Two-electron density-matrix bounds for P₂⁺, (9e, 8o)

The bond length is set to 1.98 Å. H is the Coulomb Hamiltonian of 9 electrons in the 8 natural orbitals of a ²B₂u CASSCF/cc-pVDZ solution, with 10 inner orbitals (3 ag, 1 b₂g, 1 b₃g, 3 b₁u, 1 b₂u, 1 b₃u) kept full. This finite model is defined by its integrals in double precision, and its lower bounds say nothing about the continuum.

Orbitals (D2h labels; main atomic weights):
1 (ag): mainly s (σ); P 3s 85%
2 (b₁u): mainly s (σ); P 3s 79%, P 3p 17%
3 (ag): σ; P 3p 89%, P 3s 8%
4 (b₃u), 5 (b₂u): π; P 3p 98%
6 (b₂g), 7 (b₃g): π*; P 3p 98%
8 (b₁u): σ*; P 3p 78%, P 3s 17%

The determinant Φ with occupations |22221000⟩ and unpaired spins up lies at −681.1202 hartree. E is H's lowest doublet eigenvalue, in millihartree (mEh) from there, and −E will be called the correlation energy. How closely does each positivity condition bound E, and what does it forbid?

Energy bounds are rounded outwards (lower ones down, upper ones up). The gaps and percentages that follow come from the printed numbers, and are rounded down where marked ≥.

⟨H⟩ is linear in the one- and two-electron density matrices (the moments), so its minimum under conditions that every state obeys is a lower bound, here certified in interval arithmetic. The minimizing moments are called the optimum. With annihilators a, occupations n = a†a and their total N, ⟨B†B⟩ ≥ 0 for any linear combination B of monomials aa (D), a†a† (Q) or a†a (G). For aaa (T1) or a†aa (T2), the three-electron terms cancel in ⟨B†B + BB†⟩ ≥ 0. With S_z = S = 1/2, the sum rules are ⟨X(N↑ − 5)⟩ = ⟨X(N↓ − 4)⟩ = ⟨XS₊⟩ = 0 for X = 1 or a†a. They fix 10 ↑↑, 20 ↑↓ and 6 ↓↓ electron pairs, and 3, 12 and 6 hole pairs. The 480 distinct moments fill blocks of these sizes.
operators | Ag | B₁g | B₂g | B₃g | Au | B₁u | B₂u | B₃u
D, Q, ΔS_z = 0 | 12 | 4 | 8 | 8 | 4 | 12 | 8 | 8
D, Q, ΔS_z = ±1 | 2 | 2 | 4 | 4 | 2 | 6 | 4 | 4
G, ΔS_z = 0 | 24 | 8 | 16 | 16 | 8 | 24 | 16 | 16
G, ΔS_z = ±1 | 12 | 4 | 8 | 8 | 4 | 12 | 8 | 8
T1, ΔS_z = ±1/2 | 32 | 24 | 28 | 28 | 24 | 32 | 28 | 28
T1, ΔS_z = ±3/2 | 6 | 8 | 7 | 7 | 8 | 6 | 7 | 7
T2, ΔS_z = ±1/2 | 112 | 72 | 92 | 92 | 72 | 112 | 92 | 92
T2, ΔS_z = ±3/2 | 32 | 24 | 28 | 28 | 24 | 32 | 28 | 28

H couples Φ by V = 106 mEh to a function with occupations |22201200⟩ that lies Δ = 396 above it, so those two alone reach about Δ/2 − √(V² + Δ²/4) = −27. Full CI (294 ²B₂u functions) gives a state Ψ with the leading weights |22221000⟩ 0.904, |22201200⟩ 0.029, |22210110⟩ 0.019, |22111101⟩ 0.010, |22120011⟩ 0.0065, |11222010⟩ 0.0050 and occupations 1.986, 1.973, 1.965, 1.905, 0.980, 0.103, 0.053, 0.035. Another doublet lies only about 2.6 mEh higher, so an optimum may resemble a mixture of states more than Ψ. Ψ proves E ≤ −87.557 and is numerically exact, so a lower bound's gap to that is its own slack. Among cheaper upper bounds, CISD (41 functions) gives −80.7, CISDT (119 functions) gives −82.5 and CISDTQ (232 functions) gives −87.393, with excitations counted by orbital occupations.

In the ladder, Pauli caps each spin orbital at one electron. An eigenvalue is the least value of a condition's mean square over B with coefficients of norm 1, and the last column has those below −10⁻⁵ of the next two conditions, at each optimum.
conditions | E ≥ | gap | gap over −E | seconds | eigenvalues
D | −4814 | 4726.443 | 5398% | 0.2 | Q −3.3, G −15
D+Pauli | −3249 | 3161.443 | 3611% | 0.1 | Q −0.99, G −5.3
DQ | −858 | 770.443 | 880% | 0.2 | G −2.1, T1 −0.44
DG | −151.1 | 63.543 | 73% | 0.2 | Q −0.083, T1 −0.085
DQG | −117.8 | 30.243 | 35% | 0.3 | T1 −0.038, T2 −0.046
DQG+T1 | −103.86 | 16.303 | 19% | 1 | T2 −0.014
DQG+T2 | −89.077 | 1.520 | 1.7% | 3.1 | T1 −0.0011
DQG+T1+T2 | −89.053 | 1.496 | 1.7% | 3.9 | –

D alone lets orbital 2 [mainly s (σ)] hold 4.25 electrons, and Pauli closes 33% of the D gap.

The D+Pauli optimum violates Q, for example on orbitals 1, 2 [mainly s (σ)]. Take B₁ = a†₁↑a†₁↓ and B₂ = a†₂↑a†₂↓.
rounded mean of | Ψ | D+Pauli
B₁†B₁ = (1−n₁↑)(1−n₁↓) = 1 − n₁↑ − n₁↓ + n₁↑n₁↓ | 0.002 | 0.926
B₂†B₂ = (1−n₂↑)(1−n₂↓) = 1 − n₂↑ − n₂↓ + n₂↑n₂↓ | 0.009 | 0.162
B₁†B₂ = a₁↓a₁↑a†₂↑a†₂↓ = a†₂↑a†₂↓a₁↓a₁↑ | 0.004 | −1.477
In the last column the cross term's size exceeds the Cauchy–Schwarz limit √(0.926×0.162) = 0.387. For B = B₁ + B₂, ⟨B†B⟩ = 0.926 + 0.162 − 2×1.477 = −1.866, against 0.019 in Ψ. In all, Q closes 76% of the D+Pauli gap. Imposing this 2×2 block alone gives E ≥ −3186, or 2.6% of the gain from Q. All of Q on these 2 orbitals gives E ≥ −3145, or 4.3% of that gain.

The DQ optimum violates G, for example on orbitals 4 [π] and 6 [π*]. Take B₁ = a†₄↑a₆↑ and B₂ = a†₆↓a₄↓.
rounded mean of | Ψ | DQ
B₁†B₁ = (1−n₄↑)n₆↑ = n₆↑ − n₄↑n₆↑ | 0.043 | 0.011
B₂†B₂ = n₄↓(1−n₆↓) = n₄↓ − n₄↓n₆↓ | 0.944 | −0.097
B₁†B₂ = a†₆↑a₄↑a†₆↓a₄↓ = a†₆↑a†₆↓a₄↓a₄↑ | −0.168 | −0.498
The last column's −0.097 for B₂ is already impossible, and the cross term makes it worse. For B = B₁ + B₂, ⟨B†B⟩ = 0.011 − 0.097 − 2×0.498 = −1.082, against 0.651 in Ψ. In all, G closes 96% of the DQ gap. Imposing this 2×2 block alone gives E ≥ −852, or 0.8% of the gain from G. All of G on these 2 orbitals gives E ≥ −848, or 1.4% of that gain.

The DG optimum violates Q, for example on orbitals 4, 5 [π]. Take B₁ = a†₄↑a†₄↓ and B₂ = a†₅↑a†₅↓.
rounded mean of | Ψ | DG
B₁†B₁ = (1−n₄↑)(1−n₄↓) = 1 − n₄↑ − n₄↓ + n₄↑n₄↓ | 0.032 | 0.028
B₂†B₂ = (1−n₅↑)(1−n₅↓) = 1 − n₅↑ − n₅↓ + n₅↑n₅↓ | 0.028 | 0.020
B₁†B₂ = a₄↓a₄↑a†₅↑a†₅↓ = a†₅↑a†₅↓a₄↓a₄↑ | 0.000 | −0.048
In the last column the cross term's size exceeds the Cauchy–Schwarz limit √(0.028×0.020) = 0.024. For B = B₁ + B₂, ⟨B†B⟩ = 0.028 + 0.020 − 2×0.048 = −0.048, against 0.060 in Ψ. In all, Q closes 52% of the DG gap. Imposing this 2×2 block alone gives E ≥ −150.8, or 0.9% of the gain from Q. All of Q on these 2 orbitals gives E ≥ −150.8, or 0.9% of that gain.

The DQG optimum violates T1, for example on orbitals 4 [π] and 6 [π*]. For B = a₆↑a₄↓a₄↑ (braces are anticommutators), {B†, B} = n₄↑n₄↓n₆↑ + (1−n₄↑)(1−n₄↓)(1−n₆↑) = 1 − n₄↑ − n₄↓ − n₆↑ + n₄↑n₄↓ + n₄↑n₆↑ + n₄↓n₆↑ has the mean 0.005 in Ψ, but −0.027 in that optimum. In all, T1 closes 46% of the DQG gap. Imposing this inequality alone gains next to nothing. All of T1 on these 2 orbitals gains next to nothing.

The DQG optimum violates T2, for example on orbitals 4, 5 [π] and 6, 7 [π*]. Take B₁ = a†₅↑a₄↓a₄↑ and B₂ = a†₇↑a₆↑a₄↓.
rounded mean of | Ψ | DQG
{B₁†, B₁} = n₄↑n₄↓(1−n₅↑) + (1−n₄↑)(1−n₄↓)n₅↑ = n₅↑ + n₄↑n₄↓ − n₄↑n₅↑ − n₄↓n₅↑ | 0.038 | 0.053
{B₂†, B₂} = n₄↓n₆↑(1−n₇↑) + (1−n₄↓)(1−n₆↑)n₇↑ | 0.023 | −0.006
{B₁†, B₂} = −[n₄↓ + (1−n₄↓)]a†₄↑a†₇↑a₆↑a₅↑ = −a†₄↑a†₇↑a₆↑a₅↑ | 0.025 | 0.049
The last column's −0.006 for B₂ is already impossible, and the cross term makes it worse. For B = B₁ − B₂, ⟨B†B + BB†⟩ = 0.053 − 0.006 − 2×0.049 = −0.051, against 0.011 in Ψ. In all, T2 closes 95% of the DQG gap. Imposing this 2×2 block alone gives E ≥ −117.5, or 1.0% of the gain from T2. All of T2 on these 4 orbitals gives E ≥ −113.3, or 16% of that gain.

The DQG+T1 optimum violates T2, for example on orbitals 6, 7 [π*]. For B = a†₆↓a₇↑a₆↑, {B†, B} = n₆↑(1−n₆↓)n₇↑ + (1−n₆↑)n₆↓(1−n₇↑) = n₆↓ − n₆↑n₆↓ + n₆↑n₇↑ − n₆↓n₇↑ has the mean 0.011 in Ψ, but −0.004 in that optimum. In all, T2 closes 91% of the DQG+T1 gap. Imposing this inequality alone gives E ≥ −103.82, or 0.3% of the gain from T2. All of T2 on these 2 orbitals gives E ≥ −103.82, or 0.3% of that gain.

The optima's moments, here and above, are uncertified. In this selection, n with no arrow counts both spins, and S is an orbital's spin.
rounded mean of | Ψ | DQG+T1+T2 | DQG+T1 | DQG | DQ
n₁ | 1.986 | 1.985 | 1.975 | 1.966 | 1.603
n₂ | 1.973 | 1.970 | 1.956 | 1.944 | 1.392
n₃ | 1.965 | 1.954 | 1.817 | 1.766 | 1.224
n₄ | 1.905 | 1.756 | 1.585 | 1.543 | 1.272
n₅ | 0.980 | 1.128 | 1.402 | 1.473 | 1.231
n₆ | 0.103 | 0.103 | 0.118 | 0.131 | 0.788
n₇ | 0.053 | 0.067 | 0.106 | 0.126 | 0.829
n₈ | 0.035 | 0.037 | 0.042 | 0.050 | 0.660
a†₆↑a†₆↓a₄↓a₄↑ | −0.168 | −0.146 | −0.131 | −0.137 | −0.498
a†₇↑a†₇↓a₂↓a₂↑ | −0.067 | −0.068 | −0.080 | −0.087 | −0.242
a†₈↑a†₈↓a₃↓a₃↑ | −0.063 | −0.065 | −0.068 | −0.080 | −0.447
S₄·S₆ | −0.020 | −0.013 | −0.012 | −0.002 | 0.382
S₃·S₈ | −0.013 | −0.013 | −0.012 | −0.010 | 0.256

So −89.053 ≤ E ≤ −87.557. CISD provably holds at least 80.7/117.8 ≥ 68.5% of the correlation energy by DQG, and 80.7/89.053 ≥ 90.6% by DQG+T1+T2.